Proving Temple's hypothesis for ¹A₁, ³B₂ and ¹B₂ in Li₂H₂⁶⁺ (R × 3R/2 rectangle, R = 1.25 bohr)

Two electrons move in the continuum around fixed nuclei: Li(1), Li(2), H(1) and H(2) go round a rectangle, whose side Li(1)–Li(2) is R and whose side Li(2)–H(1) is 3R/2, where R = 1.25. In atomic units Ĥ = h₁ + h₂ + 1/r₁₂, with h = −∇²/2 − 3/r_Li(1) − 3/r_Li(2) − 1/r_H(1) − 1/r_H(2). Energies omit the nuclear repulsion, 1/1.25 + 9/1.25 + 2·3/1.875 + 2·3/2.253 ≈ 13.863. The point group is C2v, with Li(1) at (0, −0.63, −0.47), Li(2) at (0, 0.63, −0.47), H(1) at (0, 0.63, 1.41) and H(2) at (0, −0.63, 1.41). In each of the sectors ¹A₁ (totally symmetric), ³B₂ (transforming like y) and ¹B₂, the levels are E₀ ≤ E₁ ≤ …, with each multiplet counted once. How much repulsion must a bound on E₁ keep for Temple's inequality to bound E₀?

Bounds are rounded outwards (lower ones and ρ down, upper ones up). Gaps and widths come from the printed numbers, and the gaps are rounded up.

For a normalized ψ of K symmetrized correlated Gaussians, λ = ⟨Ĥ⟩ is an upper bound and r = (Ĥ − λ)ψ is the residual. If λ < ρ ≤ E₁, then (Ĥ − E₀)(Ĥ − ρ) ≥ 0, which gives Temple's E₀ ≥ λ − ‖r‖²/(ρ − λ). Even with half its kinetic energy, h is certified to stay above −14.2. So with T the electrons' kinetic energy and any s > 0, Ĥ + c ≥ (T + s)/2 for c = 28.4 + s/2. Dividing the product by Ĥ + c discounts the residual's short wavelengths, and gives the weighted bound E₀ ≥ λ − μ(ρ + c)/(ρ − λ) for a certified μ ≥ 2⟨r|(T + s)⁻¹|r⟩. Both norms are rounded up far enough to cover the rounding of λ.

The states of h below −2.72 are counted by the eigenvalues above 1 of its Birman–Schwinger kernel. Expanding that in 1540 Sturmians, with a bound on the rest, shows that eigenvalue number 12 is at most 0.956, so there are only 11: 5×a₁ + 3×b₂ + 2×b₁ + a₂. Gaussian orbitals |i⟩ approximate those, and 4×a₁ + b₁ + 2×b₂ + a₂ more, marked °, allow for correlation. Bounds on their residuals prove h ≥ Σ eᵢ|i⟩⟨i| − 2.72(1 − P), where P projects on all 19. These are the main ones used below, with their radius about the centre of charge, their mean inverse distance from each kind of centre (which shows where they sit) and their e:

orbital | √⟨r²⟩ | ⟨1/r_Li(1)⟩ | ⟨1/r_H(1)⟩ | e
1a₁ | 0.872 | 1.89 | 0.50 | −8.374
1b₂ | 0.966 | 2.03 | 0.49 | −7.266
2a₁ | 1.29 | 0.77 | 0.93 | −4.683
3a₁ | 1.7 | 0.78 | 0.61 | −3.673
2b₂ | 1.7 | 0.67 | 0.83 | −3.482
4a₁ | 1.5 | 0.96 | 0.48 | −3.464
3b₂ | 2.1 | 0.72 | 0.38 | −2.885
6a₁° | 1.8 | 0.75 | 0.79 | −2.402
4b₂° | 1.6 | 1.11 | 0.58 | −1.896
5b₂° | 1.8 | 1.45 | 0.43 | −1.010

Without repulsion a configuration has its bare energy, the sum of its e. A state with an electron outside P is only known to lie above −8.374 − 2.72 = −11.094, a ceiling on every bound from these orbitals. Bazley's projection restores part of the repulsion: by Cauchy–Schwarz, 1/r₁₂ is at least the operator that is (Q r₁₂ Q)⁻¹ on a set Q of configurations and 0 elsewhere, so that replacement lowers every level. A bound is set either by an eigenvalue of the matrix inside Q or by something left outside. Q starts from the lowest two configurations. Each later step adds the lowest one outside if that holds the bound down, and otherwise the one that gains most at that step. The first few give a certificate: with their bare energies D on a diagonal and a rounded matrix M ≥ Q r₁₂ Q, completing squares in D + M⁻¹ − x leaves as many negative ones as there are eigenvalues below x. That is done with the exact M⁻¹ and shown rounded, without terms under 0.0005, and rounding M and x can leave it a little below the table's row for the same configurations. The conclusions use each table's last row, and not these short certificates. Each table also shows how far below λ the two bounds on E₀ fall with that ρ, rounded up.

¹A₁ has 9·10/2 (a₁⊗a₁) + 5·6/2 (b₂⊗b₂) + 3·4/2 (b₁⊗b₁) + 2·3/2 (a₂⊗a₂) = 69 configurations. With K = 256 (51 s), λ = −15.4998205, ‖r‖² = 0.342, s = 5, c = 30.9 and μ = 1.92×10⁻⁶.

added to Q | its bare energy | ρ set by | ρ | ρ − λ | Temple gap | weighted gap
nothing |  | (1b₂)² | −14.532 | 0.9678205 | 0.354 | 0.0000325
(1a₁)² | −8.374 − 8.374 = −16.748 | (1b₂)² | −14.532 | 0.9678205 | 0.354 | 0.0000325
(1b₂)² | −7.266 − 7.266 = −14.532 | Q's matrix | −13.439 | 2.0608205 | 0.166 | 0.0000163
1a₁ 4a₁ | −8.374 − 3.464 = −11.838 | Q's matrix | −13.422 | 2.0778205 | 0.165 | 0.0000162
1b₂ 5b₂° | −7.266 − 1.010 = −8.276 | Q's matrix | −13.408 | 2.0918205 | 0.164 | 0.0000161
1b₂ 3b₂ | −7.266 − 2.885 = −10.151 | Q's matrix | −13.385 | 2.1148205 | 0.162 | 0.0000160
1b₂ 2b₂ | −7.266 − 3.482 = −10.748 | Q's matrix | −13.374 | 2.1258205 | 0.161 | 0.0000159
all 69 |  | Q's matrix | −13.263 | 2.2368205 | 0.153 | 0.0000152

Dropping the repulsion already gives ρ > λ. For the first three, with x = −13.426:

rows of M | rows of M⁻¹, to four decimals | diagonal of D + M⁻¹ − x
0.962  −0.321  0.149 | 1.1603  0.3329  −0.0629 | −2.1617
−0.321  1.073  −0.243 | 0.3329  1.0639  0.1428 | −0.0421
0.149  −0.243  1.463 | −0.0629  0.1428  0.7137 | 2.3017

The quadratic form is about 2.302(v₃ − 0.027v₁ + 0.062v₂)² − 2.163(v₁ − 0.156v₂)² + 0.0015v₂². Outside Q nothing is below 1a₁ 2a₁ at −13.057, so E₁ ≥ −13.426, against the table's −13.422.

³B₂ has 9·5 (a₁⊗b₂) + 3·2 (b₁⊗a₂) = 51 configurations. With K = 128 (11 s), λ = −14.8272947, ‖r‖² = 0.491, s = 5, c = 30.9 and μ = 5.65×10⁻⁶.

added to Q | its bare energy | ρ set by | ρ | ρ − λ | Temple gap | weighted gap
nothing |  | 1b₂ 2a₁ | −11.949 | 2.8782947 | 0.171 | 0.0000373
1a₁ 1b₂ | −8.374 − 7.266 = −15.640 | 1b₂ 2a₁ | −11.949 | 2.8782947 | 0.171 | 0.0000373
1b₂ 2a₁ | −7.266 − 4.683 = −11.949 | 1a₁ 2b₂ | −11.856 | 2.9712947 | 0.166 | 0.0000363
1a₁ 2b₂ | −8.374 − 3.482 = −11.856 | Q's matrix | −11.387 | 3.4402947 | 0.143 | 0.0000321
1b₂ 6a₁° | −7.266 − 2.402 = −9.668 | Q's matrix | −11.381 | 3.4462947 | 0.143 | 0.0000321
1a₁ 4b₂° | −8.374 − 1.896 = −10.270 | Q's matrix | −11.375 | 3.4522947 | 0.143 | 0.0000320
1b₂ 3a₁ | −7.266 − 3.673 = −10.939 | Q's matrix | −11.370 | 3.4572947 | 0.143 | 0.0000320
all 51 |  | Q's matrix | −11.352 | 3.4752947 | 0.142 | 0.0000318

Dropping the repulsion already gives ρ > λ. For the first three, with x = −11.387:

rows of M | rows of M⁻¹, to four decimals | diagonal of D + M⁻¹ − x
1.346  −0.029  0.091 | 0.7455  0.0096  −0.0346 | −3.5075
−0.029  1.657  −0.167 | 0.0096  0.6090  0.0527 | 0.0470
0.091  −0.167  1.914 | −0.0346  0.0527  0.5287 | 0.0597

The quadratic form is about −3.508(v₁ − 0.003v₂ + 0.010v₃)² + 0.0600(v₃ + 0.876v₂)² + 0.0010v₂². Outside Q nothing is below 1a₁ 3b₂ at −11.259, so E₁ ≥ −11.387.

¹B₂ has 9·5 (a₁⊗b₂) + 3·2 (b₁⊗a₂) = 51 configurations. With K = 256 (45 s), λ = −13.8444906, ‖r‖² = 0.296, s = 5, c = 30.9 and μ = 3.05×10⁻⁶.

added to Q | its bare energy | ρ set by | ρ | ρ − λ | Temple gap | weighted gap
nothing |  | 1b₂ 2a₁ | −11.949 | 1.8954906 | 0.157 | 0.0000305
1a₁ 1b₂ | −8.374 − 7.266 = −15.640 | 1b₂ 2a₁ | −11.949 | 1.8954906 | 0.157 | 0.0000305
1b₂ 2a₁ | −7.266 − 4.683 = −11.949 | 1a₁ 2b₂ | −11.856 | 1.9884906 | 0.149 | 0.0000293
1a₁ 2b₂ | −8.374 − 3.482 = −11.856 | Q's matrix | −11.401 | 2.4434906 | 0.122 | 0.0000244
1b₂ 6a₁° | −7.266 − 2.402 = −9.668 | Q's matrix | −11.396 | 2.4484906 | 0.121 | 0.0000243
1b₂ 3a₁ | −7.266 − 3.673 = −10.939 | Q's matrix | −11.393 | 2.4514906 | 0.121 | 0.0000243
1a₁ 4b₂° | −8.374 − 1.896 = −10.270 | Q's matrix | −11.389 | 2.4554906 | 0.121 | 0.0000243
all 51 |  | Q's matrix | −11.372 | 2.4724906 | 0.120 | 0.0000241

Dropping the repulsion already gives ρ > λ. For the first three, with x = −11.402:

rows of M | rows of M⁻¹, to four decimals | diagonal of D + M⁻¹ − x
0.703  −0.072  −0.103 | 1.4430  0.0757  0.0875 | −2.7950
−0.072  1.641  −0.233 | 0.0757  0.6242  0.0806 | 0.0772
−0.103  −0.233  1.901 | 0.0875  0.0806  0.5407 | 0.0867

The quadratic form is about −2.795(v₁ − 0.027v₂ − 0.031v₃)² + 0.0894(v₃ + 0.928v₂)² + 0.0022v₂². Outside Q nothing is below 1a₁ 3b₂ at −11.259, so E₁ ≥ −11.402, against the table's −11.401.

Below, E₀ is enclosed by λ and the smallest gap. Separate Ritz calculations bound E₁ from above. The width of E₀'s enclosure is given relative to the ionization energy (the ion's ground energy, from a separate trial function, less this level's upper bound: −8.374 + 15.499 = 7.125 for ¹A₁, −8.374 + 14.827 = 6.453 for ³B₂, −8.374 + 13.844 = 5.470 for ¹B₂).

sector | leading configurations of E₀ → E₁ (uncertified) | E₀ | width | E₁ | E₁ − E₀
¹A₁ | (1a₁)² (94%) → (1b₂)² (91%) | [−15.4998357, −15.4998205] | 0.00021% | [−13.263, −13.121] | [2.236, 2.379]
³B₂ | 1a₁ 1b₂ (over 99%) → 1b₂ 2a₁ (54%) | [−14.8273265, −14.8272947] | 0.00049% | [−11.352, −11.335] | [3.475, 3.493]
¹B₂ | 1a₁ 1b₂ (97%) → 1b₂ 2a₁ (52%) | [−13.8445147, −13.8444906] | 0.00044% | [−11.372, −11.358] | [2.472, 2.487]

The second Ritz value of ψ's Gaussians, −11.278 in ³B₂ and −11.286 in ¹B₂, is above E₁ and would be a false ρ. The lowest triplet is ³B₂, as the same methods give ³A₁ ≥ −12.397, ³B₁ ≥ −11.803 and at least −11.094 in every other sector.